Raising a lower bound a few operators at a time: one C–H σ bond and one lone pair of the molecule OC1CC1S with its C4–H10 bond stretched to 2.15 Å

The molecule C₃H₆OS (SMILES OC1CC1S, with its heavy atoms numbered from the left), with its C4–H10 bond stretched from 1.08 to 2.15 Å. We keep 4 electrons in 3 atom-centred combinations of RHF/6-31G orbitals, and freeze the other 44. They are 1 = sp(C4→H10), 2 = s(H10), 3 = p(S).

Let a_p and b_p remove an up and a down electron from orbital p, and E_pq = a_p†a_q + b_p†b_q. Then H = Σ h_pq E_pq + ½ Σ (pq|rs) (E_pq E_rs − δ_qr E_ps) is defined by these rounded integrals, with h_pq = h_qp and (pq|rs) = (qp|rs) = (rs|pq). Any others are set to zero. That can drop small repulsion integrals. With that and the rounding, this H is only a model of the active space. Energies are in millihartree.
h11 = −1222, h22 = −1079, h33 = −1254, h12 = −98, h13 = −66, h23 = 2
(11|11) = 639, (11|22) = 297, (11|33) = 247, (22|22) = 614, (22|33) = 163, (33|33) = 474
(12|12) = 8, (13|13) = 2
(11|12) = −17, (11|13) = −7, (11|23) = 2, (22|12) = −9, (22|13) = −3, (22|23) = 6, (33|12) = −3, (33|13) = 2

E₀ is the lowest energy of this finite-basis H for N↑ = 2 up and N↓ = 2 down electrons. Write u_p = a_p†a_p and d_p = b_p†b_p for the occupations. ⟨H⟩ is linear in the moments, the expectation values of normal-ordered products, which make up the reduced density matrices (RDMs). As H is real, we can take the state to be real, so that a product and its adjoint have the same moment. We also average every state over exchanging up and down, so that ⟨d1⟩ = ⟨u1⟩ and so on. Minimizing ⟨H⟩ over all values of the moments that meet a chosen set of necessary conditions is a semidefinite program, and gives a lower bound (the variational 2-RDM method, or bootstrap).

The N-representability conditions that we impose are:
- Sum rules: ⟨(N↑ − 2)X⟩ = ⟨(N↓ − 2)X⟩ = 0, where X is 1, a_p†a_q or b_p†b_q.
- Box bounds: a product of occupations has a moment between 0 and 1, and any other moment is within ±0.5.
- ⟨A†A⟩ ≥ 0 for each single operator A that is a product of one or two creators or annihilators.
- The square O†O has ⟨O†O⟩ ≥ 0 for every real combination O of the operators in a chosen basis, so that their moment matrix ⟨A†B⟩ is positive semidefinite. It has a block for each way of changing N↑ and N↓, up to exchanging them: a†a (with b†b and 1), a†b, aa, ba, a†a†, a†b†, a and a†. Complete blocks give the P (pair), Q (hole pair) and G (particle–hole) conditions. With only two holes, Q alone would already be exact.

This H is small enough to diagonalize, so we do that first. To make a trial state, we take the main kets of the exact lowest state, and optimize and round their amplitudes. This trial state, which we don't normalize, gives an upper bound. In its kets, pq creates the singlet pair a_p†b_q† + a_q†b_p†, and pp creates a_p†b_p†.
ψ = 50|12 33⟩ + 29|22 33⟩ + 24|11 33⟩ − 11|11 23⟩ + 8|13 22⟩
Its energy is U ≈ −3352.311, and its correlation energy, counted from the determinant of its most occupied natural orbitals, is 48. The orbitals hold 1.00, 1.06 and 1.95 electrons, each rounded separately. By the gap we mean U minus the lower bound, and by a gain or loss a rise or fall of the lower bound. We also solve with complete blocks beforehand, and use that bound and E₀ to judge our progress and decide when to stop.

We start with an empty basis. The bound is then −3676.

At each step we look for single operators or small groups that would rule out the current minimizer, and shortlist them, mainly by cheap estimates that use ψ. We try each candidate by solving again, and keep the one that raises the bound most per operator. Those that we show or work through are picked afterwards: the winner, and a sample that favours large gains and violations. Choices are made before rounding, and ties or very near ties are broken arbitrarily. Gains, losses and computed bounds follow from the rounded gaps, so a very small gain or loss shows as zero. Moments, matrix entries, weights and other diagnostics are each rounded from unrounded values, so they can disagree in the last digits, or show as zero when small. Numbers are computed in floating point unless they are called proved. Proved bounds are rounded outwards, and the windows between them come from the printed numbers, as do percentages. By the minimizer we mean the optimal moments, taken near their analytic centre if they aren't unique.

The dual solution is a certificate: it writes ⟨H⟩ as the bound plus nonnegative terms, such as weighted squares. A term's slack is its value in ψ, so the slacks add up to the gap and show where the bound, or ψ, falls short. In a tight certificate, an operator's square can therefore have a large weight only if the operator nearly annihilates ψ. A certificate's split into squares isn't unique, so squares that we quote in different places can come from different splits. In tables, O combines the new operators, and perhaps some already in the basis, so that its square has a negative average at the minimizer.

Step 1. The gap is 324. We try 22 candidates, and show 9.
Terms with most slack, taking at most one from each block: 130(0.5 − ⟨a1†a3⟩) has 50; 130(0.5 − ⟨u2a1†a3⟩) has 50; the square of a2†b2† with weight 245 has 21.
The off-diagonal moments that lower the minimizer's energy most, relative to ψ, are ⟨a1†a3⟩ = 0.5 (0.12 in ψ; coefficient −264 in ⟨H⟩, counting every term with this moment), ⟨a1†a2⟩ = 0.5 (0.40 in ψ; coefficient −392 in ⟨H⟩) and ⟨d1a1†a2⟩ = 0.5 (0.19 in ψ; coefficient −68 in ⟨H⟩).
add | O | ⟨O†O⟩ | in ψ | gain
a1†a2, a3†a2 | a3†a2 + 0.6 a1†a2 | −0.42 | 0.070 | 124
a3†a1, d2, b3†b1 | a3†a1 + b3†b1 − 0.7 d2 | −2.2 | 0.12 | 127
b1†b2, b3†b2 | b3†b2 + 0.6 b1†b2 | −0.42 | 0.070 | 124
d2, b3†b1 | b3†b1 − 0.6 d2 | −0.42 | 0.079 | 123
a1†b1, a2†b1 | a2†b1 + 0.6 a1†b1 | −0.42 | 0.011 | 27
a1†b1, a3†b1 | a3†b1 + 0.6 a1†b1 | −0.42 | 0.057 | 18
a3†b1, a3†b2, a3†b3 | a3†b1 − a3†b2 − a3†b3 | −3.0 | 0.03 | 26
a1†b3†, a3†b1†, a3†b3† | a1†b3† + a3†b1† + a3†b3† | −3.0 | 0.04 | 12
a1†, a3† | a3† + 0.6 a1† | −0.42 | 0.070 | 124
We keep a1†a2 and a3†a2. To see why a3†a2 and a1†a2 go together, note that a3†a2|11 23⟩ = a1†a2|12 33⟩. These kets have amplitudes −11 and 50 in ψ, so they cancel in a3†a2 + 0.22 a1†a2. Its square averages to 0.00084 in ψ, against 0.027 for a3†a2 alone. The new certificate has a1†a2 in the square of a3†a2 + 0.22 a1†a2, with weight 679.

Step 2. The gap is 200.3. We try 22 candidates, and show 10.
Off the diagonal, the energy is lowered most by ⟨a1†a2⟩ = 0.5 (0.40 in ψ; coefficient −392 in ⟨H⟩), ⟨d1a1†a2⟩ = 0.5 (0.19 in ψ; coefficient −68 in ⟨H⟩), ⟨a1†b2†b1a2⟩ = −0.5 (0.37 in ψ; coefficient 16 in ⟨H⟩) and ⟨d1a1†a3⟩ = 0.5 (0.08 in ψ; coefficient −28 in ⟨H⟩).
The minimizer has ⟨d1a1†a2⟩ = 0.5 (0.19 in ψ; coefficient −68 in ⟨H⟩), ⟨u1d1⟩ = 0.05 and ⟨u1d2⟩ = 0.5. For O = b1a1 − 0.6 b2a1,
⟨O†O⟩ = ⟨u1d1⟩ + 0.36⟨u1d2⟩ − 1.2⟨d1a1†a2⟩ = 0.05 + 0.18 − 0.60 = −0.37, against 0.035 in ψ.
Adding b1a1 and b2a1 would constrain ⟨d1a1†a2⟩, whose box-bound term has slack 17. They gain 18.5.
Other candidates:
add | O | ⟨O†O⟩ | in ψ | gain
d2 | a3†a2 + 0.6 d2 | −0.40 | 0.15 | 9.7
a1†b1, a2†b1 | a2†b1 + 0.6 a1†b1 | −0.41 | 0.011 | 21.7
a3†b1, a3†b2, a3†b3 | a3†b1 − a3†b3 − 0.9 a3†b2 | −3.0 | 0.03 | 27.7
b1a1, b2a1, b2a2 | b1a1 + b2a2 − 0.7 b2a1 | −2.1 | 0.08 | 61.5
b1a1, b1a2 | b1a1 − 0.6 b1a2 | −0.37 | 0.035 | 18.5
b1a1, b1a2, b2a2 | b1a1 + b2a2 − 0.7 b1a2 | −2.1 | 0.08 | 61.5
a1†b3†, a3†b1†, a3†b3† | a3†b3† + 0.9 a1†b3† + 0.9 a3†b1† | −3.0 | 0.03 | 14.1
a3†b1†, a3†b2† | a3†b1† + a3†b2† | −1.0 | <0.01 | 12.0
a3†b1†, a3†b3† | a3†b1† + a3†b3† | −1.2 | 0.01 | 12.1
We keep b1a1, b2a1 and b2a2. Note that b2a2|22 33⟩ = b2a1|12 33⟩. These kets have amplitudes 29 and 50 in ψ, so they cancel in b2a2 − 0.58 b2a1. Its square averages to 0.013 in ψ, against 0.14 for b2a2 alone. The new certificate has b2a1 in the square of b1a1 − 0.94 b2a1 + 0.87 b2a2, with weight 131.

Step 3. The gap is 138.8. We try 24 candidates, and show 12.
Terms with most slack: 191(0.5 − ⟨d3a1†a2⟩) has 21; the square of a2†b2† with weight 239 has 20; 16(0.5 + ⟨a1†b2†b1a2⟩) has 14.
(a) The minimizer has ⟨d1a1†a3⟩ = 0.5 (0.08 in ψ; coefficient −28 in ⟨H⟩), ⟨d1a2†a3⟩ = −0.5 (−0.04 in ψ; coefficient 8 in ⟨H⟩), ⟨u1d1⟩ = 0.14, ⟨u1d2⟩ = 0.5, ⟨u1d3⟩ = 0.5 and ⟨d1a1†a2⟩ = 0.27. For O = b1a1 − 0.9 b3a1 − 0.7 b2a1,
⟨O†O⟩ = ⟨u1d1⟩ + 0.81⟨u1d3⟩ + 0.49⟨u1d2⟩ − 1.8⟨d1a1†a3⟩ − 1.4⟨d1a1†a2⟩ + 1.26⟨d1a2†a3⟩ = 0.14 + 0.41 + 0.25 − 0.90 − 0.38 − 0.63 = −1.11, against 0.24 in ψ.
Adding b3a1 would constrain ⟨d1a1†a3⟩ and ⟨d1a2†a3⟩, whose box-bound terms have slack 7 + 4 = 11. It gains 19.3.
(b) The minimizer has ⟨d2a2†a3⟩ = −0.5 (−0.06 in ψ; coefficient 24 in ⟨H⟩), ⟨u2⟩ = 0.55 and ⟨u2u3⟩ = 0.43. For O = a3†a2 + 0.7 d2,
⟨O†O⟩ = [⟨u2⟩ − ⟨u2u3⟩] + 0.49⟨u2⟩ + 1.4⟨d2a2†a3⟩ = 0.12 + 0.27 − 0.70 = −0.31, against 0.20 in ψ.
Adding d2 would constrain ⟨d2a2†a3⟩, whose box-bound term has slack 11. It gains 8.7.
(c) The minimizer has ⟨u2a1†a3⟩ = 0.23 (0.12 in ψ; coefficient −12 in ⟨H⟩), ⟨d3a1†a2⟩ = 0.5 (0.39 in ψ; coefficient −12 in ⟨H⟩), ⟨d3a2†a3⟩ = 0 (−0.10 in ψ; coefficient 0 in ⟨H⟩), ⟨u3⟩ = 0.87 and ⟨u1u2⟩ = 0.13. For O = a3†a2 + 0.9 a1†a2 − 0.5 d3,
⟨O†O⟩ = [⟨u2⟩ − ⟨u2u3⟩] + 0.81[⟨u2⟩ − ⟨u1u2⟩] + 0.25⟨u3⟩ − 1.8⟨u2a1†a3⟩ − ⟨d3a2†a3⟩ − 0.9⟨d3a1†a2⟩ = 0.120 + 0.340 + 0.218 − 0.414 + 0.000 − 0.450 = −0.186, against 0.22 in ψ.
Adding d3 would constrain ⟨d3a1†a2⟩, whose box-bound term has slack 21. It gains 2.1.
Gains from other candidates: u3 → 3.6; b1†b2 → 1.1; a3†b1 and a3†b3 → 12.7; b1a2 → 16.0; b3a2 → 6.2; b1a3 → 7.3; b2a3 → 18.6; a1†b1† and a2†b2† → 29.3; a1†b3† and a3†b3† → 14.6.
We keep b3a1, which takes a pair from sp(C4→H10) and p(S).

Step 4. The gap is 119.5. We try 23 candidates, and show 11.
(a) The minimizer has ⟨d2a2†a3⟩ = −0.5 (−0.06 in ψ; coefficient 24 in ⟨H⟩), ⟨d2a1†a3⟩ = 0.5 (0.03 in ψ; coefficient −12 in ⟨H⟩), ⟨u1d2⟩ = 0.5, ⟨u2d2⟩ = 0.09, ⟨u2d3⟩ = 0.5 and ⟨d2a1†a2⟩ = 0.21. For O = b2a2 + 0.9 b2a3 − 0.7 b2a1,
⟨O†O⟩ = ⟨u2d2⟩ + 0.81⟨u2d3⟩ + 0.49⟨u1d2⟩ + 1.8⟨d2a2†a3⟩ − 1.4⟨d2a1†a2⟩ − 1.26⟨d2a1†a3⟩ = 0.09 + 0.41 + 0.25 − 0.90 − 0.29 − 0.63 = −1.07, against 0.29 in ψ.
Adding b2a3 would constrain ⟨d2a2†a3⟩ and ⟨d2a1†a3⟩, whose box-bound terms have slack 14 + 9 = 23. It gains 22.6.
(b) The minimizer has ⟨u1⟩ = 0.58 (0.50 in ψ) and ⟨u2d2⟩ = 0.09 (0.14 in ψ). For A = a1†b1† and B = a2†b2†,
⟨A†A⟩ = 1 − 2⟨u1⟩ + ⟨u1d1⟩ = 0
⟨A†B⟩ = ⟨a1†b1†b2a2⟩ = 0.12, ⟨B†B⟩ = 1 − 2⟨u2⟩ + ⟨u2d2⟩ = 0
So O = A − B has ⟨O†O⟩ = −0.24, against 0.004 in ψ.
Adding a1†b1† and a2†b2† gains 26.0.
Gains from other candidates: a1†a3 and d2 → 13.6; d1 → 2.8; d2 → 11.7; b2†b3 → 0.0; a1†b2 and a3†b2 → 9.1; a1†b3 and a2†b3 → 23.4; b1a2 → 16.0; b3a2 → 12.9; a1†b3†, a3†b1† and a3†b3† → 9.0.
We keep b2a3, which takes a pair from s(H10) and p(S).

Step 5. The gap is 96.9. We try 24 candidates, and show 10.
(a) The minimizer has ⟨a1†a2⟩ = 0.5 (0.40 in ψ; coefficient −392 in ⟨H⟩), ⟨u2d2⟩ = 0.08 (0.14 in ψ), ⟨d2a1†a2⟩ = 0.198 (0.227 in ψ; coefficient −36 in ⟨H⟩), ⟨u1⟩ = 0.59, ⟨u2⟩ = 0.54 and ⟨u1d2⟩ = 0.5. For O = a2†b2† + 0.6 a1†b2†,
⟨O†O⟩ = [1 − 2⟨u2⟩ + ⟨u2d2⟩] + 0.36[1 − ⟨u1⟩ − ⟨u2⟩ + ⟨u1d2⟩] + 1.2[⟨d2a1†a2⟩ − ⟨a1†a2⟩] = 0.00 + 0.13 − 0.36 = −0.23, against 0.005 in ψ.
Adding a1†b2† and a2†b2† would constrain ⟨a1†a2⟩, whose box-bound term has slack 0. They gain 33.7.
(b) The minimizer has ⟨d3a1†a2⟩ = 0.5 (0.39 in ψ; coefficient −12 in ⟨H⟩), ⟨u3⟩ = 0.87 (0.97 in ψ), ⟨u1d3⟩ = 0.5 and ⟨u2d3⟩ = 0.5. For O = a1†b3 + a2†b3,
⟨O†O⟩ = [⟨u3⟩ − ⟨u1d3⟩] + [⟨u3⟩ − ⟨u2d3⟩] − 2⟨d3a1†a2⟩ = 0.37 + 0.37 − 1.00 = −0.26, against 0.16 in ψ.
Adding a1†b3 and a2†b3 would constrain ⟨d3a1†a2⟩, whose box-bound term has slack 23. They gain 22.4.
Gains from other candidates: b2†b1 → 2.2; d2 → 4.0; b3†b1 → 1.5; a2†b1 and a2†b2 → 28.2; a3a1 and a3a2 → 3.6; b1a2 → 16.0; b3a2 → 0.0; b1a3 → 3.0.
We keep a1†b2† and a2†b2†. Note that a2†b2†|11 33⟩ = −a1†b2†|12 33⟩. These kets have amplitudes 24 and 50 in ψ, so they cancel in a2†b2† + 0.48 a1†b2†. Its square averages to 0 in ψ, against 0.085 for a2†b2† alone. The new certificate has a1†b2† in the square of a2†b2† + 0.43 a1†b2†, with weight 429, and its cross terms with a1†b2† supply −367 of the coefficient −392 of ⟨a1†a2⟩ in ⟨H⟩.

Step 6. The gap is 63.2. We try 27 candidates, and show 9.
Terms with most slack: 16(0.5 + ⟨a1†b2†b1a2⟩) has 14; the square of a1†b1† with weight 109 has 13.
(a) The minimizer has ⟨u2a1†a3⟩ = 0.249 (0.12 in ψ; coefficient −12 in ⟨H⟩), ⟨a1†b3†b2a2⟩ = −0.20 (−0.03 in ψ; coefficient 0 in ⟨H⟩), ⟨u2⟩ = 0.602, ⟨u3⟩ = 0.87, ⟨u1u2⟩ = 0.13, ⟨u2u3⟩ = 0.469 and ⟨a2†b2†b3a3⟩ = 0. For O = a3†a2 + 0.6 a1†a2 + 0.3 b2†b3,
⟨O†O⟩ = [⟨u2⟩ − ⟨u2u3⟩] + 0.36[⟨u2⟩ − ⟨u1u2⟩] + 0.09[⟨u3⟩ − ⟨u2u3⟩] − 1.2⟨u2a1†a3⟩ + 0.6⟨a2†b2†b3a3⟩ + 0.36⟨a1†b3†b2a2⟩ = 0.133 + 0.170 + 0.036 − 0.299 + 0.000 − 0.072 = −0.032, against 0.10 in ψ.
Adding b2†b3 gains 0.0.
(b) The minimizer has ⟨a1†a2⟩ = 0.50 (0.40 in ψ; coefficient −392 in ⟨H⟩) and ⟨u1⟩ = 0.531 (0.498 in ψ). For A = a1†b1† and B = a1†b2†,
⟨A†A⟩ = 1 − 2⟨u1⟩ + ⟨u1d1⟩ = 0
⟨A†B⟩ = −⟨a1†a2⟩ + ⟨d1a1†a2⟩ = −0.36, ⟨B†B⟩ = 1 − ⟨u1⟩ − ⟨u2⟩ + ⟨u1d2⟩ = 0.34
So O = A + 0.6B has ⟨O†O⟩ = −0.31, against less than 0.001 in ψ.
Adding a1†b1† gains 37.8.
(c) The minimizer has ⟨d2a1†a2⟩ = 0.35 (0.23 in ψ; coefficient −36 in ⟨H⟩), ⟨u2d2⟩ = 0.26 (0.14 in ψ) and ⟨u1d2⟩ = 0.47 (0.40 in ψ). For O = a1†b2 + 0.8 a2†b2,
⟨O†O⟩ = [⟨u2⟩ − ⟨u1d2⟩] + 0.64[⟨u2⟩ − ⟨u2d2⟩] − 1.6⟨d2a1†a2⟩ = 0.13 + 0.22 − 0.56 = −0.21, against 0.018 in ψ.
Adding a1†b2 and a2†b2 gains 34.9.
Gains from other candidates: a3a1 and a3a2 → 3.2; b1a2 → 15.5; b1a3 → 2.5; b3a3 → 2.1; a3†b2† → 6.5; a1† and a2† → 3.2.
We keep a1†b1†, which puts a pair into sp(C4→H10). Note that a1†b1†|22 33⟩ = −a1†b2†|12 33⟩. These kets have amplitudes 29 and 50 in ψ, so they cancel in a1†b1† + 0.58 a1†b2†. Its square averages to 0 in ψ, against 0.12 for a1†b1† alone. The new certificate has a1†b1† in the square of a1†b1† + 0.38 a1†b2† − 0.31 a2†b2†, with weight 225, and its cross terms with a1†b1† supply −173 of the coefficient −392 of ⟨a1†a2⟩ in ⟨H⟩.

Step 7. The gap is 25.38. We try 26 candidates, and show 8.
Slack in each block or other part of the certificate, leaving out any that rounds to zero: box bounds 21.2, a†a 0.8, ba 3.2, a†b† 0.2.
Terms with most slack: 16(0.5 + ⟨a1†b2†b1a2⟩) has 14; 8.0(0.5 + ⟨d3a2†a3⟩) has 3.2.
(a) The minimizer has ⟨a1†b3†b2a3⟩ = 0.49 (−0.01 in ψ; coefficient 0 in ⟨H⟩), ⟨u1⟩ = 0.51, ⟨u2⟩ = 0.53, ⟨u1u3⟩ = 0.47 and ⟨u2u3⟩ = 0.49. For O = a3†a2 − b3†b1,
⟨O†O⟩ = [⟨u2⟩ − ⟨u2u3⟩] + [⟨u1⟩ − ⟨u1u3⟩] − 2⟨a1†b3†b2a3⟩ = 0.04 + 0.04 − 0.98 = −0.90, against 0.080 in ψ.
Adding b3†b1 gains 1.38.
(b) The minimizer has ⟨d1a2†a3⟩ = 0.099 (−0.04 in ψ; coefficient 8 in ⟨H⟩), ⟨u2⟩ = 0.528, ⟨u1u2⟩ = 0.04, ⟨u2u3⟩ = 0.492, ⟨d1a1†a2⟩ = 0.20 and ⟨u2a1†a3⟩ = 0.134. For O = a3†a2 + 0.4 a1†a2 − 0.3 d1,
⟨O†O⟩ = [⟨u2⟩ − ⟨u2u3⟩] + 0.16[⟨u2⟩ − ⟨u1u2⟩] + 0.09⟨u1⟩ − 0.8⟨u2a1†a3⟩ − 0.6⟨d1a2†a3⟩ − 0.24⟨d1a1†a2⟩ = 0.036 + 0.078 + 0.046 − 0.107 − 0.059 − 0.048 = −0.054, against 0.038 in ψ.
Adding d1 gains 0.18.
(c) The minimizer has ⟨a1†b2†b1a2⟩ = −0.5 (0.37 in ψ; coefficient 16 in ⟨H⟩), ⟨u1d2⟩ = 0.41, ⟨u2d2⟩ = 0.14 and ⟨d2a1†a2⟩ = 0.22. For O = b2a1 + b1a2 − b2a2,
⟨O†O⟩ = 2⟨u1d2⟩ + ⟨u2d2⟩ + 2⟨a1†b2†b1a2⟩ − 4⟨d2a1†a2⟩ = 0.82 + 0.14 − 1.00 − 0.88 = −0.92, against 0.76 in ψ.
Adding b1a2 would constrain ⟨a1†b2†b1a2⟩, whose box-bound term has slack 13.9. It gains 14.48.
Gains from other candidates: d3 → 3.16; a2†b3 and a3†b3 → 2.96; a1†b3†, a3†b1† and a3†b2† → 8.13; a2†b1† → 13.89; a3†b3† → 1.99.
We keep b1a2, which takes a pair from sp(C4→H10) and s(H10). Note that b2a2|22 33⟩ = b1a2|12 33⟩. These kets have amplitudes 29 and 50 in ψ, so they cancel in b2a2 − 0.58 b1a2. Its square averages to 0.013 in ψ, against 0.14 for b2a2 alone. The new certificate has b1a2 in the square of b2a2 + 0.89 b1a1 − 0.82 b1a2 − 0.19 b2a1, with weight 53, and its cross terms with b1a2 supply all of the coefficient 16 of ⟨a1†b2†b1a2⟩ in ⟨H⟩.

Step 8. The gap is 10.90. We try 27 candidates, and show 13.
Slack by part: box bounds 7.2, a†a 0.8, ba 2.8, a†b† 0.1.
Terms with most slack: 8.0(0.5 + ⟨d3a2†a3⟩) has 3.2; 4.0(0.5 + ⟨a1†b3†b1a3⟩) has 2.0.
(a) The minimizer has ⟨d3a2†a3⟩ = −0.5 (−0.10 in ψ; coefficient 0 in ⟨H⟩), ⟨u2⟩ = 0.53, ⟨u3⟩ = 0.96 and ⟨u2u3⟩ = 0.49. For O = a3†a2 + 0.4 d3,
⟨O†O⟩ = [⟨u2⟩ − ⟨u2u3⟩] + 0.16⟨u3⟩ + 0.8⟨d3a2†a3⟩ = 0.04 + 0.15 − 0.40 = −0.21, against 0.10 in ψ.
Adding d3 would constrain ⟨d3a2†a3⟩, whose box-bound term has slack 3.2. It gains 3.16.
(b) The minimizer has ⟨u2d3⟩ = 0.51 and ⟨u3d3⟩ = 0.93. For O = a3†b3 − 0.7 a2†b3,
⟨O†O⟩ = [⟨u3⟩ − ⟨u3d3⟩] + 0.49[⟨u3⟩ − ⟨u2d3⟩] + 1.4⟨d3a2†a3⟩ = 0.03 + 0.22 − 0.70 = −0.45, against 0.11 in ψ.
Adding a2†b3 and a3†b3 would constrain ⟨d3a2†a3⟩, whose box-bound term has slack 3.2. They gain 2.97.
(c) The minimizer has ⟨a1†b3†b2a3⟩ = 0.50 (−0.01 in ψ; coefficient 0 in ⟨H⟩), ⟨a1†b3†b1a3⟩ = −0.5 (0.01 in ψ; coefficient 4 in ⟨H⟩), ⟨u1d3⟩ = 0.49 and ⟨d3a1†a2⟩ = 0.38. For O = b3a1 + 0.9 b1a3 − 0.9 b2a3,
⟨O†O⟩ = 1.81⟨u1d3⟩ + 0.81⟨u2d3⟩ + 1.8⟨a1†b3†b1a3⟩ − 1.8⟨a1†b3†b2a3⟩ − 1.62⟨d3a1†a2⟩ = 0.89 + 0.41 − 0.90 − 0.90 − 0.62 = −1.12, against 0.70 in ψ.
Adding b1a3 would constrain ⟨a1†b3†b1a3⟩, whose box-bound term has slack 2.0. It gains 2.39.
Gains from other candidates: d1 → 0.21; b1†b2 → 0.37; b3†b1 → 1.19; a1†b1 and a3†b3 → 1.53; b3a3 → 1.10; a1†b3† → 3.01; a1†b3† and a3†b1† → 5.07; a2†b1† → 0.95; a3†b2† → 2.10; a3†b3† → 2.00.
We keep d3, which counts the down electrons in p(S). The new certificate has d3 in the square of a3†a2 + 0.27 a1†a2 + 0.008 d3, with weight 486.

Step 9. The gap is 7.74. We try 27 candidates, and show 11.
Slack by part: box bounds 4.0, a†a 0.8, ba 2.8, a†b† 0.1.
(a) The minimizer has ⟨a1†b3†b2a3⟩ = 0.50 (−0.01 in ψ; coefficient 0 in ⟨H⟩), ⟨a1†b3†b1a3⟩ = −0.5 (0.01 in ψ; coefficient 4 in ⟨H⟩), ⟨u1d3⟩ = 0.49, ⟨u2d3⟩ = 0.51 and ⟨d3a1†a2⟩ = 0.38. For O = b3a1 + 0.9 b1a3 − 0.9 b2a3,
⟨O†O⟩ = 1.81⟨u1d3⟩ + 0.81⟨u2d3⟩ + 1.8⟨a1†b3†b1a3⟩ − 1.8⟨a1†b3†b2a3⟩ − 1.62⟨d3a1†a2⟩ = 0.89 + 0.41 − 0.90 − 0.90 − 0.62 = −1.12, against 0.70 in ψ.
Adding b1a3 would constrain ⟨a1†b3†b1a3⟩, whose box-bound term has slack 2.0. It gains 2.44.
(b) The minimizer has ⟨a1†b2†b1a2⟩ = 0.404 (0.37 in ψ; coefficient 16 in ⟨H⟩), ⟨u1⟩ = 0.508, ⟨u2⟩ = 0.529 and ⟨u1d2⟩ = 0.404. For O = a1†b2† − a2†b1†,
⟨O†O⟩ = 2[1 − ⟨u1⟩ − ⟨u2⟩ + ⟨u1d2⟩] − 2⟨a1†b2†b1a2⟩ = 0.734 − 0.808 = −0.074, against 0 in ψ.
Adding a2†b1† gains 1.00.
Gains from other candidates: the constant → 0.28; u1 → 0.26; u3 → 0.27; d1 → 0.23; b3†b1 → 1.22; a1†b1 and a3†b3 → 1.52; a1†b3†, a3†b1† and a3†b2† → 4.41; a2†b3† → 0.88; a3†b3† → 2.00.
We keep b1a3, which takes a pair from sp(C4→H10) and p(S). The new certificate has b1a3 in the square of b1a1 − 0.44 b1a2 − 0.29 b1a3 − 0.22 b3a1 + …, with weight 31, and its cross terms with b1a3 supply −18 of the coefficient −28 of ⟨d1a1†a3⟩ in ⟨H⟩.

Step 10. The gap is 5.30. We try 28 candidates, and show 10.
(a) The minimizer has ⟨a1†b1†b3a3⟩ = −0.5 (0.00 in ψ; coefficient 4 in ⟨H⟩), ⟨u1d1⟩ = 0.12 and ⟨u3d3⟩ = 0.93. For O = b1a1 + 0.5 b3a3,
⟨O†O⟩ = ⟨u1d1⟩ + 0.25⟨u3d3⟩ + ⟨a1†b1†b3a3⟩ = 0.120 + 0.233 − 0.500 = −0.147, against 0.36 in ψ.
Adding b3a3 gains 1.10.
(b) The minimizer has ⟨u1⟩ = 0.50, ⟨u3⟩ = 0.97 and ⟨u1d3⟩ = 0.49. For O = a3†b1 − 0.6 a1†b3,
⟨O†O⟩ = [⟨u1⟩ − ⟨u1d3⟩] + 0.36[⟨u3⟩ − ⟨u1d3⟩] + 1.2⟨a1†b1†b3a3⟩ = 0.01 + 0.17 − 0.60 = −0.42, against 0.20 in ψ.
Adding a1†b3 and a3†b1 gains 1.65.
(c) The minimizer has ⟨a1†b1†b3a3⟩ = −0.5 (0.00 in ψ; coefficient 4 in ⟨H⟩). For A = a3†b3† and B = a1†b1†,
⟨A†A⟩ = 1 − 2⟨u3⟩ + ⟨u3d3⟩ = 0
⟨A†B⟩ = ⟨a1†b1†b3a3⟩ = −0.5, ⟨B†B⟩ = 1 − 2⟨u1⟩ + ⟨u1d1⟩ = 0.11
So O = A + 0.9B has ⟨O†O⟩ = −0.81, against 0.10 in ψ.
Adding a3†b3† gains 2.00.
Gains from other candidates: the constant → 0.08; u1 → 0.07; a1†a3 and b3†b1 → 1.82; a3†a1 and b1†b3 → 1.50; b3†b1 → 0.00; a1†b3† → 0.45; a3†b1† → 0.46.
We keep a3†b3†, which puts a pair into p(S). Since a3†b3† puts an electron into the nearly full p(S), it nearly annihilates ψ, and its square averages to about 0 there. The new certificate has a3†b3† in the square of a3†b3† + 0.008 a1†b1†, with weight 251, and its cross terms with a3†b3† supply all of the coefficient 4 of ⟨a1†b1†b3a3⟩ in ⟨H⟩.

If a square averages to −v at the minimizer, forcing it up to zero should raise the bound by about kv²/2, where k is its stiffness. A new operator often gains more than that, since it allows other squares too. One extra solve gives the stiffness of every square: 1/k = gᵀ(∇²Φ)⁻¹g, where g is the gradient of that average with respect to the independent moments, and Φ = −μ Σ log det is the interior-point solver's barrier, summed over the blocks and scalar inequalities, at the central path's point with μ = gap/200. These estimates can be a poor guide, so we leave them out at steps where box bounds account for much of the gap, and out of a step's table, or its set of worked examples, if that has an estimate far above the gap.

Step 11. The gap is 3.30. We try 26 candidates, and show 13.
Slack by part: a†a 0.59, ba 2.58, a†b† 0.13.
(a) The minimizer has ⟨a1†b2†b3a2⟩ = 0.09 (−0.08 in ψ; coefficient 0 in ⟨H⟩) and ⟨a1†b1†b3a2⟩ = 0.14 (0.05 in ψ; coefficient 0 in ⟨H⟩). For A = a2†b3†, B = a1†b1† and C = a1†b2†,
⟨A†A⟩ = 1 − ⟨u2⟩ − ⟨u3⟩ + ⟨u2d3⟩ = 0.02
⟨A†B⟩ = ⟨a1†b1†b3a2⟩ = 0.14, ⟨B†B⟩ = 1 − 2⟨u1⟩ + ⟨u1d1⟩ = 0.11
⟨A†C⟩ = ⟨a1†b2†b3a2⟩ = 0.09, ⟨B†C⟩ = −⟨a1†a2⟩ + ⟨d1a1†a2⟩ = −0.20, ⟨C†C⟩ = 1 − ⟨u1⟩ − ⟨u2⟩ + ⟨u1d2⟩ = 0.37
So O = A − 0.9B − 0.5C has ⟨O†O⟩ = −0.32, against 0.014 in ψ.
Adding a2†b3† would give the enlarged matrix the lowest eigenvalue −0.17, whose eigenvector's square has stiffness 15, which suggests a gain of 0.22. It gains 0.71.
(b) The minimizer has ⟨d3a1†a3⟩ = 0.06 (0.12 in ψ; coefficient 8 in ⟨H⟩). For A = a3†b3† and B = a3†b1†,
⟨A†A⟩ = 1 − 2⟨u3⟩ + ⟨u3d3⟩ = 0
⟨A†B⟩ = −⟨a1†a3⟩ + ⟨d3a1†a3⟩ = −0.070, ⟨B†B⟩ = 1 − ⟨u1⟩ − ⟨u3⟩ + ⟨u1d3⟩ = 0.02
So O = A + 0.9B has ⟨O†O⟩ = −0.11, against 0.008 in ψ.
Adding a3†b1† would give eigenvalue −0.082 and stiffness 17, so we expect 0.06. It gains 0.52.
(c) The minimizer has ⟨d3a1†a3⟩ = 0.06 (0.12 in ψ; coefficient 8 in ⟨H⟩). For A = a3†b3† and B = a1†b3†,
⟨A†A⟩ = 1 − 2⟨u3⟩ + ⟨u3d3⟩ = 0
⟨A†B⟩ = −⟨a1†a3⟩ + ⟨d3a1†a3⟩ = −0.070, ⟨B†B⟩ = 1 − ⟨u1⟩ − ⟨u3⟩ + ⟨u1d3⟩ = 0.02
So O = A + 0.9B has ⟨O†O⟩ = −0.11, against 0.008 in ψ.
Adding a1†b3† would give eigenvalue −0.078 and stiffness 21, so we expect 0.06. It gains 0.83.
Gains from other candidates: the constant → 0.08; u1 → 0.07; a3†a1 and b3†b1 → 0.91; b1†b2 → 0.27; a1†b2 and a3†b1 → 0.24; b3a2 → 0.00; b3a3 → 0.05; a1†b3† and a3†b1† → 0.91; a2†b1† → 0.23; a3†b2† → 0.80.
We keep a1†b3†, which puts a pair into sp(C4→H10) and p(S). Since a1†b3† puts an electron into the nearly full p(S), it nearly annihilates ψ, and its square averages to only 0.0094 there. The new certificate has a1†b3† in the square of a1†b3† + 0.18 a1†b1† − 0.12 a1†b2† + 0.04 a3†b3† + …, with weight 140, and its cross terms with a1†b3† supply −61 of the coefficient −264 of ⟨a1†a3⟩ in ⟨H⟩.

Step 12. The gap is 2.467. We try 28 candidates, and show 10.
Slack by part: a†a 0.65, ba 1.61, a†b† 0.21.
(a) The minimizer has ⟨a1†b2†b3a2⟩ = 0.03 (−0.08 in ψ; coefficient 0 in ⟨H⟩), ⟨u2⟩ = 0.532, ⟨u1u2⟩ = 0.03, ⟨u2u3⟩ = 0.50, ⟨u2a1†a3⟩ = 0.131 and ⟨a1†b2†b1a2⟩ = 0.39. For O = a3†a2 + 0.6 a1†a2 − 0.5 b1†b2,
⟨O†O⟩ = [⟨u2⟩ − ⟨u2u3⟩] + 0.61[⟨u2⟩ − ⟨u1u2⟩] − 1.2⟨u2a1†a3⟩ − ⟨a1†b2†b3a2⟩ − 0.6⟨a1†b2†b1a2⟩ = 0.032 + 0.306 − 0.157 − 0.030 − 0.234 = −0.083, against 0.055 in ψ.
Adding b1†b2 would give eigenvalue −0.057 and stiffness 670, so we expect 1.1. It gains 0.587.
(b) The minimizer has ⟨a1†b3†b2a3⟩ = 0.32 (−0.01 in ψ; coefficient 0 in ⟨H⟩), ⟨u1⟩ = 0.50, ⟨u3⟩ = 0.97, ⟨u1d3⟩ = 0.48 and ⟨u2d3⟩ = 0.52. For O = a1†b3† − a3†b2†,
⟨O†O⟩ = [1 − ⟨u1⟩ − ⟨u3⟩ + ⟨u1d3⟩] + [1 − ⟨u2⟩ − ⟨u3⟩ + ⟨u2d3⟩] − 2⟨a1†b3†b2a3⟩ = 0.01 + 0.02 − 0.64 = −0.61, against 0.053 in ψ.
Adding a3†b2† would give eigenvalue −0.34 and stiffness 19, so we expect 1.1. It gains 1.718.
(c) The minimizer has ⟨u1u3⟩ = 0.47. For O = a3†a2 − b3†b1,
⟨O†O⟩ = [⟨u2⟩ − ⟨u2u3⟩] + [⟨u1⟩ − ⟨u1u3⟩] − 2⟨a1†b3†b2a3⟩ = 0.03 + 0.03 − 0.64 = −0.58, against 0.080 in ψ.
Adding b3†b1 would give eigenvalue −0.33 and stiffness 19, so we expect 1.0. It gains 0.325.
Gains from other candidates: a1†b2, a2†b1 and a3†b3 → 0.266; a1†b2 and a3†b1 → 0.472; b3a2 → 0.003; b3a3 → 0.160; a2†b1† → 0.798; a2†b3† → 1.341; a3†b1† → 0.082.
We keep a3†b2†, which puts a pair into s(H10) and p(S).

Step 13. The gap is 0.749. We try 12 candidates, and show 8.
add | lowest eigenvector of the enlarged matrix | eigenvalue −v | eigenvector's square in ψ | k | kv²/2 | gain
b3†b2 | 0.7 a3†a2 + 0.6 b3†b2 + 0.3 a1†a2 + 0.04 d3 | −0.018 | 0.0043 | 0.035 | <0.001 | 0.000
a1†b1, a2†b2, a3†b1 | 0.9 a3†b1 − 0.4 a2†b2 − 0.1 a1†b1 | −0.0086 | 0.0026 | 660 | 0.024 | 0.029
a1†b1, a3†b2 | a3†b2 + 0.2 a1†b1 | −0.0022 | 0.00062 | 15000 | 0.036 | 0.068
a3†b1, a3†b2 | 0.8 a3†b2 − 0.6 a3†b1 | −0.00065 | 0.00011 | 290000 | 0.061 | 0.075
b3a3 | 0.9 b1a1 − 0.2 b2a1 − 0.2 b3a1 + 0.04 b3a3 + … | −0.00081 | 0.00060 | 110000 | 0.036 | 0.048
a2†b1† | 0.7 a3†b2† + 0.5 a2†b1† − 0.3 a1†b3† + 0.2 a1†b1† + … | −0.016 | 0.0001 | 450 | 0.058 | 0.156
a2†b3† | 0.7 a2†b3† + 0.5 a3†b2† + 0.4 a1†b2† + 0.1 a1†b1† + … | −0.024 | <0.0001 | 0.047 | <0.001 | 0.235
a3†b1† | 0.7 a3†b1† + 0.7 a1†b3† − 0.2 a1†b2† + … | −0.022 | 0.0002 | 220 | 0.053 | 0.291
We keep a3†b1†, which puts a pair into sp(C4→H10) and p(S). The operator a3†b1† + a3†b2† puts an electron into the bonding combination of sp(C4→H10) and s(H10), φ1 + φ2 (where φ_p is orbital p), which already holds 0.92 down electrons. So its square averages to only 0.0013 in ψ, against 0.0094 for a3†b1† alone. The new certificate has a3†b1† in the square of a3†b1† + 0.38 a3†b2† + 0.14 a3†b3† + 0.12 a1†b1† + …, with weight 502, and its cross terms with a3†b1† supply all of the coefficient −392 of ⟨a1†a2⟩ in ⟨H⟩.

With 17 operators added, the bound is −3352.769 and the gap is 0.458. We stop here, because little is left to gain in this way.

To judge what completing one block would gain, we can add up kv²/2 over the negative eigenvectors that it would have at the last minimizer:
block | lowest eigenvalue | Σ kv²/2 | gain
a†a | −0.030 | <0.001 | 0.167
a†b | −0.029 | <0.001 | 0.167
aa | 0.0001 | 0 | 0.000
ba | −0.0015 | 0.049 | 0.101
a†a† | 0 | 0 | 0.000
a†b† | −0.032 | <0.001 | 0.167
Completing every block, which gives all of P, Q and G, would leave a gap of 0.291. Adding the T1 and T2 conditions as well, ⟨O†O + OO†⟩ ≥ 0 for every cubic O, would leave 0.291.

To see which of the first 12 choices still matter, we take each out of the final basis in turn:
operators | gain when added | loss if removed now
a1†a2, a3†a2 | 124 | 0.000
b1a1, b2a1, b2a2 | 61.5 | 13.77
b3a1 | 19.3 | 0.076
b2a3 | 22.6 | 0.000
a1†b2†, a2†b2† | 33.7 | 39.1
a1†b1† | 37.8 | 18.94
b1a2 | 14.48 | 13.77
d3 | 3.16 | 0.000
b1a3 | 2.44 | 0.076
a3†b3† | 2.00 | 2.464
a1†b3† | 0.83 | 0.082
a3†b2† | 1.718 | 1.927

For a proof in whole numbers, we take the conditions that we chose, and leave out operators or split blocks wherever that loses little. We then search for whole numbers near their sum-of-squares certificate for 10⟨H⟩, by lattice reduction and simulated annealing. Each Gram matrix Z below is given by its lower triangle. It is positive semidefinite, since in Gaussian elimination no pivot is negative, and a zero pivot has only zeros beside it, and so Σ Z_AB ⟨A†B⟩ ≥ 0.

b1a1: 679
b2a1: −266 107
b2a2: 215 −90 87
b1a2: −203 80 −70 64
b3a1: −100 39 −30 29 15
b1a3: −81 31 −24 24 12 10
Pivots: 679, 2.8, 7.0, 0.01, 0, 0.14

a3†b3†: 10821
a3†b2†: −177 7562
a3†b1†: 676 1911 5000
a1†b3†: 723 0 8 4466
a2†b2†: 0 −57 −63 117 4274
a1†b1†: 20 0 612 788 −135 4181
a1†b2†: 0 1299 −60 −200 1951 2100 2460
Pivots: 10821, 7559, 4469, 4417, 4270, 3950, 0.09

Sum rules: (N↑ − 2)(2618 + 3710 u1 − 120 a1†a2 − 120 a1†a3 + 2070 u2 + 80 a2†a3 + 1190 u3 + 1530 d1 − 3942 b1†b2 − 2718 b1†b3 + 1779 d2 + 354 b2†b3 − 6081 d3)
Subtract the averages of all these from 10⟨H⟩. For example, these coefficients of 10⟨H⟩ split as follows:
⟨a1†a2⟩: −3920 = −11924 (a†b†) + 8004 (sum rules)
⟨a1†a3⟩: −2640 = −8196 (a†b†) + 5556 (sum rules)
⟨d1a1†a2⟩: −680 = −938 (ba) + 4200 (a†b†) − 3942 (sum rules)
⟨d1a1†a3⟩: −280 = −362 (ba) + 2800 (a†b†) − 2718 (sum rules)
⟨u3a1†a2⟩: −120 = −120 (sum rules)
⟨a1†b2†b1a2⟩: 160 = 160 (ba)
⟨d2a1†a2⟩: −360 = −320 (ba) + 3902 (a†b†) − 3942 (sum rules)
⟨d3a1†a2⟩: −120 = 3822 (a†b†) − 3942 (sum rules)
Every moment cancels, and the remainder is −33528.
So E₀ ≥ −33528/10. The computed bound was −3352.769, so this shorter proof gives up 0.031.

With the trial state, we have proved −3352.800 ≤ E₀ ≤ −3352.311, a window of 0.489, or 1.0% of ψ's correlation energy. Our earlier diagonalization gave E₀ ≈ −3352.603, so the lower bound is off by 0.197 and the upper by 0.292.